Three lower bounds compared for a quartic-plus-sextic potential on the line

(a) A particle on the line has H = −d²/dx² + V with V = 9x⁶ + x⁴/4 (ħ²/2m = 1). E₀ is its lowest energy. Bound E₀ by a solvable potential, by a factorization and by Temple's inequality.
(b) E₀ is its lowest energy among odd states. The rest is as in (a).

Bounds are rounded outwards (lower ones down, upper ones up), and energy variances are rounded up. Gaps, percentages and ratios of misses come from the rounded numbers as printed.

(a) The ground state has no node, so work among even states. By symmetry all formulas are written for x > 0.

The harmonic potential V₀ = 4x² has levels eₙ = 2(4n + 1). Since
  V − V₀ + 1 = 9x⁶ + x⁴/4 − 4x² + 1 = 9x²(x² − 1/3)² + (25/4)(x² − 2/5)² ≥ 0
min–max gives E₀ ≥ 2 − 1 = 1.

For real W(x), integrating ‖ψ′ + Wψ‖² by parts gives H = A†A + U, with A = d/dx + W and U = V + W′ − W² (W(0) = 0 leaves no boundary term). As A†A ≥ 0, E₀ ≥ inf U, and a number lies under U if the difference can be written with no negative term. With W = bx³ + ax, U = (9 − b²)x⁶ + (1/4 − 2ab)x⁴ + (3b − a²)x² + a, and inf U is largest near a = 1.89 and b = 1.75. For W = 15x³/8 + 15x/8,
  W′ = 45x²/8 + 15/8 and W² = 225x⁶/64 + 225x⁴/32 + 225x²/64
  U = 351x⁶/64 − 217x⁴/32 + 135x²/64 + 15/8
  U − 15/8 = 351x⁶/64 − 217x⁴/32 + 135x²/64 = (351/64)x²(x² − 217/351)² + 37x²/2808 ≥ 0
so E₀ ≥ 15/8 = 1.875.

Let E₁ be the next level in this sector. The harmonic potential V₀ = 16x² has levels eₙ = 4(4n + 1). Since
  V − V₀ + 25/3 = 9x⁶ + x⁴/4 − 16x² + 25/3 = 9x²(x² − 2/3)² + 12(x² − 5/6)² + x⁴/4 ≥ 0
min–max gives E₁ ≥ 20 − 25/3 = 35/3. If E₁ ≥ ρ, then (H − E₀)(H − ρ) ≥ 0, so a state of mean energy η < ρ and variance σ² gives Temple's bounds η − σ²/(ρ − η) ≤ E₀ ≤ η.

For ψ = φ = e^(−7x²/4), (H − 7/2)ψ = (9x⁶ + x⁴/4 − 49x²/4)φ. Averaging over the normalized φ², ⟨xⁿ⁺²⟩/⟨xⁿ⟩ = (n + 1)/7, so ⟨x²⟩ = 1/7, ⟨x⁴⟩ = 3/49, ⟨x⁶⟩ = 15/343, ⟨x⁸⟩ = 15/343, ⟨x¹⁰⟩ = 135/2401 and ⟨x¹²⟩ = 1485/16807. Then
  (ψ, (H − 7/2)ψ) = ⟨9x⁶ + x⁴/4 − 49x²/4⟩ = 135/343 + 3/196 − 7/4 = −460/343
  ‖(H − 7/2)ψ‖² = ⟨81x¹² + 9x¹⁰/2 − 3527x⁸/16 − 49x⁶/8 + 2401x⁴/16⟩ = 120285/16807 + 1215/4802 − 52905/5488 − 15/56 + 147/16 = 899427/134456
so η = 7/2 − 460/343 = 1481/686 and σ² = 899427/134456 − (460/343)² < 4.9. Thus E₀ ≥ 1481/686 − 4.9/(35/3 − 1481/686) > 1.643.

So 1.875 ≤ E₀ ≤ 2.159, a gap of 14% of the zero-point energy. Numerically (uncertified) E₀ ≈ 2.0030. On the same scale the lower bounds 1.000, 1.875 and 1.643 miss it by 50%, 6.4% and 18%, and the upper by 7.8%. Here the factorization comes 0.36/0.128 ≈ 2.8 times closer than Temple's inequality.

(b) Writing ψ = xf(|x|) makes f a radial function in 3 dimensions, with ∇²f = f″ + 2f′/x and weight x². Below, x stands for |x|.

The harmonic potential V₀ = 9x² has levels eₙ = 3(4n + 3). Since
  V − V₀ + 17/5 = 9x⁶ + x⁴/4 − 9x² + 17/5 = (x² − 3/5)²(9x² + 17/5) + (153/20)(x² − 8/15)² ≥ 0
min–max gives E₀ ≥ 9 − 17/5 = 28/5.

For real W(x), integrating ‖f′ + Wf‖² by parts gives H = A†A + U, with A = d/dx + W and U = V + div W − W², where div W = W′ + 2W/x (it is enough to treat f that vanish near x = 0). With W = bx³ + ax, U = (9 − b²)x⁶ + (1/4 − 2ab)x⁴ + (5b − a²)x² + 3a, and inf U is largest near a = 2.43 and b = 1.74. For W = 11x³/6 + 29x/12,
  div W = 55x²/6 + 29/4 and W² = 121x⁶/36 + 319x⁴/36 + 841x²/144
  U = 203x⁶/36 − 155x⁴/18 + 479x²/144 + 29/4
  U − 29/4 = 203x⁶/36 − 155x⁴/18 + 479x²/144 = (203/36)x²(x² − 155/203)² + 379x²/9744 ≥ 0
so E₀ ≥ 29/4 = 7.25.

The harmonic potential V₀ = 16x² has levels eₙ = 4(4n + 3). Since
  V − V₀ + 25/3 = 9x⁶ + x⁴/4 − 16x² + 25/3 = 9x²(x² − 2/3)² + 12(x² − 5/6)² + x⁴/4 ≥ 0
min–max gives E₁ ≥ 28 − 25/3 = 59/3.

For f = φ = e^(−9x²/4), (H − 27/2)f = (9x⁶ + x⁴/4 − 81x²/4)φ. Averaging over the normalized φ², ⟨xⁿ⁺²⟩/⟨xⁿ⟩ = (n + 3)/9, so ⟨x²⟩ = 1/3, ⟨x⁴⟩ = 5/27, ⟨x⁶⟩ = 35/243, ⟨x⁸⟩ = 35/243, ⟨x¹⁰⟩ = 385/2187 and ⟨x¹²⟩ = 5005/19683. Then
  (f, (H − 27/2)f) = ⟨9x⁶ + x⁴/4 − 81x²/4⟩ = 35/27 + 5/108 − 27/4 = −146/27
  ‖(H − 27/2)f‖² = ⟨81x¹² + 9x¹⁰/2 − 5831x⁸/16 − 81x⁶/8 + 6561x⁴/16⟩ = 5005/243 + 385/486 − 204085/3888 − 35/24 + 1215/16 = 84325/1944
so η = 27/2 − 146/27 = 437/54 and σ² = 84325/1944 − (146/27)² < 14.2. Thus E₀ ≥ 437/54 − 14.2/(59/3 − 437/54) > 6.86.

So 7.25 ≤ E₀ ≤ 8.10, a gap of 11% of the height above the bottom of the well. Numerically (uncertified) E₀ ≈ 7.579. On the same scale the lower bounds 5.60, 7.25 and 6.86 miss it by 26%, 4.3% and 9.5%, and the upper by 6.9%. Here the factorization comes 0.719/0.329 ≈ 2.2 times closer than Temple's inequality.